NO¹⁴⁺ at a bond length of 0.3, lowest π state: bounding the mean distance from the nucleus of charge 8 from both sides by a moment bootstrap

An electron moves around two fixed nuclei on the z axis: A, of charge 8, at z = −0.15, and B, of charge 7, at z = 0.15. Its distances are a from A and b from B. E is the lowest level with angular momentum 1 about the z axis. In atomic units, without the constant Coulomb energy between A and B,
  H = −∇²/2 + V, with V = −8/a − 7/b.
Take it as known from a trial state that E ≤ −23.5119. The trial state's other means are not bounds, however. The task is to bound the mean distance from the nucleus of charge 8 in the exact state, without a basis set.

Use the prolate spheroidal coordinates λ = 10(a + b)/3 and μ = 10(a − b)/3, and let p = λ² − μ², so that λ ≥ 1, −1 ≤ μ ≤ 1 and V = 20μ/(3p) − 100λ/p. The lowest state is unique and has no nodes beyond those that its symmetry forces, so it is χ times a function of λ and μ, where χ = x + iy. As ∇²χ = 0, ∇²(χf) = χΔf, where Δf = ∇²f + 2∇χ·∇f/χ. Then
  |∇λ|² = 400(λ² − 1)/(9p), |∇μ|² = 400(1 − μ²)/(9p), ∇λ·∇μ = 0, Δλ = 1600λ/(9p), Δμ = −1600μ/(9p).
The quantity to bound is the mean of O = 3λ/20 + 3μ/20. In the trial state, which comes from a large variational calculation, this mean is about 0.428 (computed).

Let ψ be the lowest state, ⟨X⟩ the mean of X with weight |ψ|², and g = ∇ ln(ψ/χ). For any function f, ⟨f(H − E)⟩ = 0, which after integrating by parts reads
  ⟨f|g|²/2 + f(V − E) − Δf/4⟩ = 0.
For any vector field Y, integrating by parts gives
  ⟨Y·g + div Y/2⟩ = 0,
where div includes the weight |χ|², so that div(h∇v) = ∇h·∇v + hΔv. Here Y and ∇f must stay bounded near the charges, have no jumps, and grow at most like a power, so that no boundary term is left. The bootstrap keeps a few of these identities, forgets that they come from a wave function, and allows any probability distribution of the configuration and of g that satisfies them. The bound is the most extreme mean of any allowed distribution. An identity that this distribution already satisfies can't improve it alone. One that it violates may not either, if other distributions tie with it. To prove a bound, add the identities with multipliers, so that f and Y become sums. Completing the square in g gives
  ⟨f(V − E) − Δf/4 + div Y/2 − |Y|²/(2f)⟩ ≤ 0, provided that f ≥ 0.
As f ≥ 0, this stays true with E raised to −23.5119. Call the function in these brackets U. Then if O + U ≥ C everywhere, ⟨O⟩ ≥ C, and if O − U ≤ C everywhere, ⟨O⟩ ≤ C. “Proved” means that this was verified rigorously for all configurations by Bernstein subdivision. Proved bounds are rounded outwards. Limits are for ε → 0⁺, and a vanishing probability can still add to a mean that is large there. The distributions are rounded, so they meet even the kept identities only to within about 3% of their terms.

Each round scans a list of 26 simple identities for single additions, taking each f with its matching Y. It also looks for groups, by adding all the identities up to some degree and, if they gain, dropping the least useful in turn. It sets aside additions that gain too little, are numerically doubtful, or would bring more than 6 new identities or 14 in all. Of the rest it keeps the one with the largest estimate of ln(old gap/new gap)/(n + 1), even if another has a better bound. Here n is the number of identities added, and the gap is to the trial state's mean of O. Any other additions shown are picked afterwards, and only if their bounds are worse and don't nearly tie. The tests on the distributions also come afterwards, and play no part in the choice.

First the lower bound. Start with (1) and (2):
  (1) f = 1: ⟨|g|²⟩/2 + 20⟨μ/p⟩/3 − 100⟨λ/p⟩ − E = 0.
  (2) Y = ∇λ: ⟨∇λ·g⟩ + 800⟨λ/p⟩/9 = 0.
With f = 0.003 and Y = 0.006∇λ, ⟨O⟩ ≥ 0.1 is proved.

Round 1. Some of the candidate identities:
  (3) Y = ∇μ: ⟨∇μ·g⟩ − 800⟨μ/p⟩/9 = 0.
  (4) Y = μ∇μ: ⟨μ∇μ·g⟩ + 200⟨1/p⟩/9 − 1000⟨μ²/p⟩/9 = 0.
  (5) Y = λ∇μ: ⟨λ∇μ·g⟩ − 800⟨λμ/p⟩/9 = 0.
Adding identities to those kept so far would give (computed):
  (3): ⟨O⟩ ≥ 0.19
  (4) and (5): ⟨O⟩ ≥ 0.32
  (5): ⟨O⟩ ≥ 0.24
  (4): ⟨O⟩ ≥ 0.25
Keep (4) and (5). With f = 0.04 and Y = 0.044∇λ + (0.005λ − 0.009μ)∇μ, ⟨O⟩ ≥ 0.314 is proved.

Round 2. Some of the candidate identities:
  (6) f = μ: ⟨μ|g|²⟩/2 + 400⟨μ/p⟩/9 − 100⟨λμ/p⟩ + 20⟨μ²/p⟩/3 − E⟨μ⟩ = 0.
  (7) Y = μ∇λ: ⟨μ∇λ·g⟩ + 800⟨λμ/p⟩/9 = 0.
  (8) f = λ: ⟨λ|g|²⟩/2 − 400⟨λ/p⟩/9 − 100⟨λ²/p⟩ + 20⟨λμ/p⟩/3 − E⟨λ⟩ = 0.
  (9) Y = λ∇λ: ⟨λ∇λ·g⟩ + 1000⟨λ²/p⟩/9 − 200⟨1/p⟩/9 = 0.
  (10) Y = μ²∇μ: ⟨μ²∇μ·g⟩ + 400⟨μ/p⟩/9 − 400⟨μ³/p⟩/3 = 0.
Adding identities to those kept so far would give (computed):
  (3): no gain (meaning under about 1% of what is left to gain)
  (6) and (7): ⟨O⟩ ≥ 0.329
  (8) and (9): ⟨O⟩ ≥ 0.359
  (10): ⟨O⟩ ≥ 0.324
Keep (8) and (9). Leaving one of them out would give, for example (computed):
  (8) alone: no gain
With f = 0.05 + 0.00522λ and Y = (0.05 + 0.008λ)∇λ + (0.006λ − 0.014μ)∇μ, ⟨O⟩ ≥ 0.356 is proved.

Round 3. Some of the candidate identities:
  (11) f = λ²: ⟨λ²|g|²⟩/2 + 200⟨1/p⟩/9 − 1000⟨λ²/p⟩/9 − 100⟨λ³/p⟩ + 20⟨λ²μ/p⟩/3 − E⟨λ²⟩ = 0.
  (12) Y = λ²∇λ: ⟨λ²∇λ·g⟩ + 400⟨λ³/p⟩/3 − 400⟨λ/p⟩/9 = 0.
Adding identities to those kept so far would give (computed):
  (11) and (12): ⟨O⟩ ≥ 0.400
  (3): no gain
  (6) and (7): ⟨O⟩ ≥ 0.369
Keep (11) and (12). With f = 0.1431 − 0.014λ + 0.0005λ² and Y = (0.123 − 0.005λ − 0.0002λ²)∇λ + (0.008λ − 0.025μ)∇μ, ⟨O⟩ ≥ 0.398 is proved.
The allowed distribution with the smallest ⟨O⟩ is about this one (computed), which no wave function has:
  probability 0.462 at λ = 1.88, μ = −0.29 (0.24 from A), with g = −0.952∇λ − 0.19∇μ
  probability 0.44 at λ = 3.97, μ = −0.28 (0.55 from A), with g = −1.05∇λ − 0.406∇μ
  probability 0.098 at λ = 2.1, μ = 1 (on the axis, 0.17 from B), with g = −0.963∇λ + 0.071∇μ

Round 4. Some of the candidate identities, tested on this distribution with E = −23.5119:
  (3) as above.
    Here the left side is −1.50 + 1.60 ≈ 0.10.
  (6) as above.
    Here the left side is −2.86 − 0.80 + 4.38 + 0.28 − 3.74 ≈ −2.74.
  (7) as above.
    Here the left side is 5.38 − 3.90 ≈ 1.48.
Adding identities to those kept so far would give (computed):
  (3): no gain
  (6) and (7): ⟨O⟩ ≥ 0.4121
Keep (6) and (7). Leaving one of them out would give, for example (computed):
  (6) alone: ⟨O⟩ ≥ 0.4021
  (7) alone: ⟨O⟩ ≥ 0.4003
With f = 0.12408 − 0.0113λ − 0.0123μ + 0.0004λ² and Y = (0.1066 − 0.003λ − 0.01μ − 0.0002λ²)∇λ + (0.005λ − 0.022μ)∇μ, ⟨O⟩ ≥ 0.4118 is proved.

Now the upper bound. Start with (1) and (2).
No bound is found with these alone, so the search first adds (4), (6), (8) and (9).
With f = 0.0384 + 0.01907λ + 0.005μ and Y = (0.046 + 0.016λ)∇λ − 0.02μ∇μ, ⟨O⟩ ≤ 0.456 is proved.
The allowed distribution with the largest ⟨O⟩ is about this one (computed), which no wave function has:
  probability 0.67 at λ = 2.14, μ = 0.16 (0.30 from B), with g = −∇λ + 0.04∇μ
  probability 0.18 at λ = 3.17, μ = 1 (on the axis, 0.33 from B), with g = −0.931∇λ + 0.19∇μ
  probability 0.15 at λ = 3.6, μ = −1 (on the axis, 0.39 from A), with g = −1.02∇λ − 0.2∇μ
  probability 0.35ε at λ = 1/ε + 1, μ = 0 (far away, in the midplane), with g = −0.839∇λ

Round 1. Some of the candidate identities, tested on this distribution with E = −23.5119:
  (11) as above.
    Here the left side tends to +∞.
  (12) as above.
    Here the left side tends to −∞.
  (5) as above.
    Here the left side is 0.55 − 6.07 ≈ −5.52.
  (3) as above.
    Here the left side is 0.25 − 2.75 ≈ −2.50.
Adding identities to those kept so far would give (computed):
  (11) and (12): ⟨O⟩ ≤ 0.4459
  (5): ⟨O⟩ ≤ 0.4500
  (3): ⟨O⟩ ≤ 0.4508
Keep (11) and (12). Leaving one of them out would give, for example (computed):
  (11) alone: ⟨O⟩ ≤ 0.4462
With f = 0.0782 + 0.00336λ + 0.00506μ + 0.0013λ² and Y = (0.073 + 0.004λ + 0.001λ²)∇λ − 0.022μ∇μ, ⟨O⟩ ≤ 0.4468 is proved.

Round 2. Some of the candidate identities:
  (13) Y = λ²μ∇μ: ⟨λ²μ∇μ·g⟩ + 200⟨λ²/p⟩/9 − 1000⟨λ²μ²/p⟩/9 = 0.
Adding identities to those kept so far would give (computed):
  (5): ⟨O⟩ ≤ 0.4455
  (13): ⟨O⟩ ≤ 0.4388
  (7): ⟨O⟩ ≤ 0.4457
  (3): ⟨O⟩ ≤ 0.4454
Keep (13). With f = 0.05269 + 0.0144λ + 0.0047μ + 0.0008λ² and Y = (0.054 + 0.014λ + 0.0006λ²)∇λ + (−0.018μ − 0.0005λ²μ)∇μ, ⟨O⟩ ≤ 0.4392 is proved.
The allowed distribution with the largest ⟨O⟩ is about this one (computed), which no wave function has:
  probability 0.56 at λ = 2.47, μ = 0.45 (0.30 from B), with g = −0.968∇λ + 0.099∇μ
  probability 0.28 at λ = 4.53, μ = −0.48 (0.61 from A), with g = −0.982∇λ − 0.1∇μ
  probability 0.16 at λ = 1.48, μ = −0.48 (0.15 from A), with g = −1.03∇λ − 0.12∇μ

Round 3. Some of the candidate identities, tested on this distribution with E = −23.5119:
  (5) as above.
    Here the left side is 0.11 − 1.56 ≈ −1.45.
  (14) f = λμ: ⟨λμ|g|²⟩/2 + 20⟨λμ²/p⟩/3 − 100⟨λ²μ/p⟩ − E⟨λμ⟩ = 0.
    Here the left side is −2.97 + 0.60 − 3.89 − 2.35 ≈ −8.61.
  (7) as above.
    Here the left side is −1.60 + 1.56 ≈ −0.04.
  (3) as above.
    Here the left side is −0.049 + 0.274 ≈ 0.225.
  (15) Y = λμ∇λ: ⟨λμ∇λ·g⟩ + 1000⟨λ²μ/p⟩/9 − 200⟨μ/p⟩/9 = 0.
    Here the left side is 5.57 + 4.32 + 0.07 ≈ 9.96.
Adding identities to those kept so far would give (computed):
  (5): ⟨O⟩ ≤ 0.4376
  (7): no gain
  (3): no gain
  (14) and (15): ⟨O⟩ ≤ 0.4336
Keep (14) and (15). Leaving one of them out would give, for example (computed):
  (14) alone: ⟨O⟩ ≤ 0.4360
  (15) alone: ⟨O⟩ ≤ 0.4353
With f = 0.02971 + 0.00394λ + 0.00333μ + 0.00247λ² + 0.003λμ and Y = (0.029 + 0.004λ + 0.0024λ² + 0.0033λμ)∇λ + (−0.0094μ − 0.0005λ²μ)∇μ, ⟨O⟩ ≤ 0.4339 is proved.
The allowed distribution with the largest ⟨O⟩ is about this one (computed), which no wave function has:
  probability 0.403 at λ = 1.86, μ = −0.25 (0.24 from A), with g = −0.997∇λ − 0.064∇μ
  probability 0.39 at λ = 4.01, μ = −0.17 (0.58 from A), with g = −0.985∇λ − 0.036∇μ
  probability 0.15 at λ = 2.07, μ = 0.82 (0.19 from B), with g = −0.945∇λ + 0.17∇μ
  probability 0.057 at λ = 4.5, μ = 1 (on the axis, 0.53 from B), with g = −0.966∇λ + 0.17∇μ

Round 4. Some of the candidate identities, tested on this distribution with E = −23.5119:
  (16) Y = μ³∇λ: ⟨μ³∇λ·g⟩ + 800⟨λμ³/p⟩/9 = 0.
    Here the left side is −5.32 + 5.05 ≈ −0.27.
  (3) as above.
    Here the left side is −0.251 − 0.286 ≈ −0.537.
  (7) as above.
    Here the left side is −1.19 + 1.07 ≈ −0.12.
  (17) f = μ³: ⟨μ³|g|²⟩/2 − 200⟨μ/p⟩/3 + 200⟨μ³/p⟩ − 100⟨λμ³/p⟩ + 20⟨μ⁴/p⟩/3 − E⟨μ³⟩ = 0.
    Here the left side is 2.54 − 0.21 + 4.78 − 5.68 + 0.15 + 3.09 ≈ 4.67.
Adding identities to those kept so far would give (computed):
  (16): ⟨O⟩ ≤ 0.4336
  (3): ⟨O⟩ ≤ 0.4335
  (7): ⟨O⟩ ≤ 0.4335
  (16) and (17): ⟨O⟩ ≤ 0.4310
Keep (16) and (17). With f = 0.01094 + 0.00494λ + 0.00121μ + 0.00219λ² + 0.0054λμ + 0.0007μ³ and Y = (0.0126 + 0.004λ + 0.0022λ² + 0.0056λμ − 0.00008μ³)∇λ + (−0.00565μ − 0.00036λ²μ)∇μ, ⟨O⟩ ≤ 0.4312 is proved.

Together, 0.4118 ≤ ⟨O⟩ ≤ 0.4312.